The dipole polarizability of a state bound exactly at threshold, in two dimensions

One particle moves in the 2D continuum with H = −½∇² + V and V = (288r² − 24)/(1 + r²)². The positive function ψ = (1 + r²)⁻¹² solves Hψ = Eψ with E = 0, and so is the ground state. For W = r cos φ, bound α = 2⟨Wψ|(H − E)⁻¹|Wψ⟩/⟨ψ|ψ⟩ from both sides, using only averages in ψ. Bounds are rounded outwards. Widths are taken from the printed bounds; other table entries, intermediate steps and diagnostics use unrounded values.

As an exception, percentages come from the printed numbers.

The density ψ² has ⟨r²⟩ = 1/22 and ⟨r⁴⟩ = 1/231. With u = rψ′/ψ, ⟨u²⟩ = 48/25, ⟨u²r²⟩ = 72/275 and ⟨u²r⁴⟩ = 96/1925, and by parts ⟨2urᵏ⟩ = −(k + 2)⟨rᵏ⟩. The angular factor Y = cos φ has mean square 1/2, and −r²∇²Y = Y.

For a trial response Fψ, the energy above E is ½⟨|∇F|²⟩, so Hylleraas's principle reads α ≥ ⟨4FW − |∇F|²⟩. With F = f(r)Y this is (1/2)⟨4fr − f′² − f²/r²⟩. The best multiple of r gives Kirkwood's α ≥ (1/2)×(1/11)²/2 = 1/484 ≈ 0.002066. Adding r³ gives the matrix [2, 2/11; 2/11, 10/231] and source v = (1/11, 2/231), so f = 3r/68 + r³/68 and α ≥ (1/2)×(65/15708) = 65/31416 ≈ 0.0020690.

From above, take any flow J that carries the induced charge, −∇·(ψ²J) = 2ψ²W. Then ⟨4FW − |∇F|²⟩ = ⟨|J|² − |J − ∇F|²⟩, so α ≤ ⟨|J|²⟩ (Thomson's principle), with no need for a gap. For J = aY r̂ + br∇Y, any a(r) fixes b = 2r² + ra′ + (1 + 2u)a, and α ≤ (1/2)⟨a² + b²⟩. A purely angular flow gives α ≤ 2⟨r⁴⟩ = 2/231 ≈ 0.008659. For a = c, the bound is (1/2)[4/231 − 2×(3/11)c + Bc²], with B = 4×(48/25) − 2 = 142/25. At c = 75/1562 it is α ≤ 1523/721644 ≈ 0.002111. Two terms have B = [142/25, 138/275; 138/275, 502/5775] and the source 3v, so a = 3/68 + 3r²/68 and α ≤ 65/31416 ≈ 0.0020691.

With n terms on each side (powers 1, 3, 5, 7, … in f, and one lower in a):
n | ms | α ≥ | α ≤ | width/α
1 | 0.5 | 0.002066 | 0.002111 | 2.2%
2 | 1 | 65/31416 | 65/31416 | 0

The bounds meet, so J = ∇F and α is exact. Kirkwood's value, 1/484, is 0.14% too low. The continuum starts at E itself, so no bound that divides by a gap applies.